Two bosons on a ring with two barriers

Two bosons (ħ = m = 1) move in the continuum on a ring of circumference 10, with −5 ≤ x ≤ 5, in the potential v(x) = χ[−1.25, −0.75] + 0.5χ[0.5, 1.5], where χ is 1 on its interval and 0 elsewhere. They have the Rydberg-dressed repulsion w(r) = 0.5/[1 + r⁶] along the chord r = (10/π)|sin(πΔx/10)|. E is the lowest level without flux. What does a flux Φ of half a quantum do?

Bounds, including those on one-particle levels, are rounded outwards (lower ones down, upper ones up). Tabulated gaps come from the printed numbers.

The lowest one-particle levels are:
Φ | orbital | free wavenumber | energy to first order in v | certified at least
0 | 1 | 0 | 0 + 0.1000 | 0.0507
0 | 2, 3 | ±(1/5)π | 0.1974 + 0.1000 ± 0.0297 | 0.2466, 0.3505
0 | 4, 5 | ±(2/5)π | 0.7896 + 0.1000 ± 0.0687 | 0.8270, 0.9399
½ | 1, 2 | ±(1/10)π | 0.0493 + 0.1000 ± 0.0801 | 0.0623, 0.1841
Dropping w gives E ≥ 2 × 0.0507 = 0.1014.

A preliminary trial state gives E ≤ 0.21. Bazley's inequality w ≥ P[P(w + c)⁻¹P]⁻¹P − c holds for any projection P and shift c > 0. If P keeps the orbital products with energy under the cutoff 0.21 + c, all others stay at or above 0.21, and a finite matrix gives the bound. For the orbitals (1,1) alone, ⟨w⟩ ≈ 0.150 would become 1/4.708 − 0.15 ≈ 0.062 at c = 0.15. The cutoff 0.36 keeps (1,1) and (1,2), where 1/(w + 0.15) ≈ [[4.708, −0.008], [−0.008, 3.875]]. From unrounded entries and orbital energies, H becomes [[0.164, 0.0005], [0.0005, 0.406]], which gives 0.163. The best trial state's main configurations in the first eight orbitals have these uncertified weights.
orbitals | energy | in that matrix's lowest state | in the best trial state
(1,1) | 2 × 0.0507 = 0.1014 | 1.0000 | 0.9042
(2,2) | 2 × 0.2466 = 0.4932 | left out | 0.0464
(1,3) | 0.0507 + 0.3505 = 0.4012 | left out | 0.0386
(3,3) | 2 × 0.3505 = 0.7010 | left out | 0.0075
(2,5) | 0.2466 + 0.9399 = 1.1865 | left out | 0.0008
(3,4) | 0.3505 + 0.8270 = 1.1775 | left out | 0.0008
(4,4) | 2 × 0.8270 = 1.6540 | left out | 0.0007
all others | – | under 0.0005 | 0.0010

Rayleigh–Ritz gives upper bounds, and gaps are relative to w's effect, 0.0991.
c | cutoff | states | lower | upper | gap | time
0.15 | 0.36 | 2 | 0.163 | 0.252 | 90% | 30 ms
0.7 | 0.91 | 7 | 0.1955 | 0.2050 | 9.6% | 30 ms
3 | 3.21 | 25 | 0.20029 | 0.20079 | 0.50% | 20 ms
10 | 10.21 | 86 | 0.200444 | 0.200487 | 0.043% | 40 ms
30 | 30.21 | 249 | 0.2004587 | 0.2004685 | 0.0099% | 80 ms
At the fixed cutoff 10.21, c = 0.5 gives 0.200051, c = 5 gives 0.200413, c = 10 gives 0.200444 and c = 11 gives only the omitted states' 10.21 − 11 = −0.79. Altogether 0.2004587 ≤ E ≤ 0.2004685. Even without w, the enclosures of the orbital energies would leave a gap of 5.4×10⁻⁶.

The same method encloses the other state.
state | bound without w | main orbitals and weight | lower | upper | minus E
lowest level at Φ = ½ | 0.1246 | (1,1), 88% | 0.2424435 | 0.2424489 | [0.0419750, 0.0419902]
The flux raises the ground state by between 0.0419750 and 0.0419902.

Other repulsions give:
w | ground state at Φ = 0 | at Φ = ½ | shift
0.05/[1 + r⁶] | [0.11589, 0.11591] | [0.14133, 0.14135] | [0.02542, 0.02546]
0.125/[1 + r⁶] | [0.13528, 0.13529] | [0.16408, 0.16409] | [0.02879, 0.02881]
0.25/[1 + r⁶] | [0.16225, 0.16227] | [0.19628, 0.19630] | [0.03401, 0.03405]
0.75/[1 + r⁶] | [0.22482, 0.22484] | [0.27151, 0.27153] | [0.04667, 0.04671]